Sums of squares for a spin-½ chain with XZX, ZIZ and ZZ terms

Each site n ∈ ℤ has a spin ½, with Pauli matrices Xₙ, Yₙ, Zₙ, and

H = Σₙ [−XₙZₙ₊₁Xₙ₊₂ − 0.75 ZₙZₙ₊₂ − 0.5 ZₙZₙ₊₁].

Bound the ground-state energy per site, e, by writing H as a constant plus squares.

Bounds are rounded outwards (lower ones down, upper ones up), but values after ≈ are rounded to the nearest. Gaps come from the printed numbers.

Term by term, e ≥ −2.25. Anticommuting terms do better: (−X₁Z₂X₃ − 0.75Z₃Z₅)² = 1.5625, which leaves −0.5Z₁Z₂, so e ≥ −0.5 − 1.25 = −1.75.

A square A†A has a nonnegative mean, and a Pauli string's lies in [−1, 1]. Write ≃ for equality once summed over translates.
A = 12 − 6Z₃Z₄ − 5Z₃Z₅ − 7X₁Z₂X₃ has A†A = 254 − 144Z₃Z₄ + 60Z₄Z₅ − 120Z₃Z₅ − 168X₁Z₂X₃ ≃ 254 − 84Z₁Z₂ − 120Z₁Z₃ − 168X₁Z₂X₃.
The summand of H is then ≃ (1/168) A†A − 127/84 − (1/28) Z₁Z₃, so e ≥ −127/84 − 1/28 = −65/42 ≈ −1.5476.

A better choice:
B = Z₁Z₂ − Z₂Z₃ + iX₁Y₃ − iY₁X₃ has B†B = 4 − 4Z₁Z₃ − 4X₁Z₂X₃ − 4Y₁Z₂Y₃.
C = 5 − 3Z₂Z₃ + iY₁X₃ − 2Z₁Z₃ − 3X₃Z₄X₅ has C†C = 48 + 12Z₁Z₂ − 30Z₂Z₃ − 20Z₁Z₃ + 6Y₁Z₂Y₃ − 30X₃Z₄X₅ ≃ 48 − 18Z₁Z₂ − 20Z₁Z₃ − 30X₁Z₂X₃ + 6Y₁Z₂Y₃.
The summand of H is then ≃ (1/24) B†B + (1/36) C†C − 3/2 − (1/36) Z₁Z₃, so e ≥ −3/2 − 1/36 = −55/36 ≈ −1.5278.

Matrix-product states of bond dimension χ give e ≤ −1.321 (χ = 2), −1.399 (χ = 4) and −1.400 (χ = 8 to 32). From its unrounded means, the best has ⟨B†B⟩ = 0.24 and ⟨C†C⟩ = 4.13. With their weights these contribute 0.010 + 0.115 = 0.125 to its excess of about 0.128 over −55/36, and the leftover strings the rest. The best product state found has −1.250, which puts the correlation energy at about 0.150. Gaps to −1.400 below are fractions of that.

A semidefinite program finds the best squares built from all strings, of limited length, in a window of sites, with leftover terms of H bounded by their size:

most factors | most sites spanned | window | strings | e ≥ | gap | time
1 | 1 | 4 | 13 | −2.25 | 567% | 0.01 s
1 | 1 | 12 | 37 | −2.25 | 567% | 0.01 s
2 | 2 | 4 | 40 | −1.869 | 313% | 0.01 s
2 | 2 | 10 | 112 | −1.805 | 270% | 0.03 s
2 | 3 | 6 | 100 | −1.490 | 60% | 0.03 s
3 | 3 | 4 | 112 | −1.869 | 313% | 0.02 s
3 | 3 | 6 | 208 | −1.466 | 44% | 0.08 s
2 | 3 | 10 | 184 | −1.473 | 49% | 0.07 s
3 | 3 | 8 | 304 | −1.450 | 33% | 0.2 s
3 | 3 | 12 | 496 | −1.436 | 24% | 0.8 s
3 | 4 | 6 | 397 | −1.449 | 33% | 0.2 s
4 | 4 | 6 | 640 | −1.449 | 33% | 0.8 s
4 | 4 | 8 | 1024 | −1.443 | 29% | 7 s

So −1.436 ≤ e ≤ −1.400. The lower bound comes from the row (3, 3, 12), by a separate certificate that is not printed.

uncertified mean | best row's optimum | trial state
XₙZₙ₊₁Xₙ₊₂ | 0.442 | 0.318
ZₙZₙ₊₂ | 0.840 | 0.897
ZₙZₙ₊₁ | 0.725 | 0.818
YₙZₙ₊₁Yₙ₊₂ | −0.338 | −0.274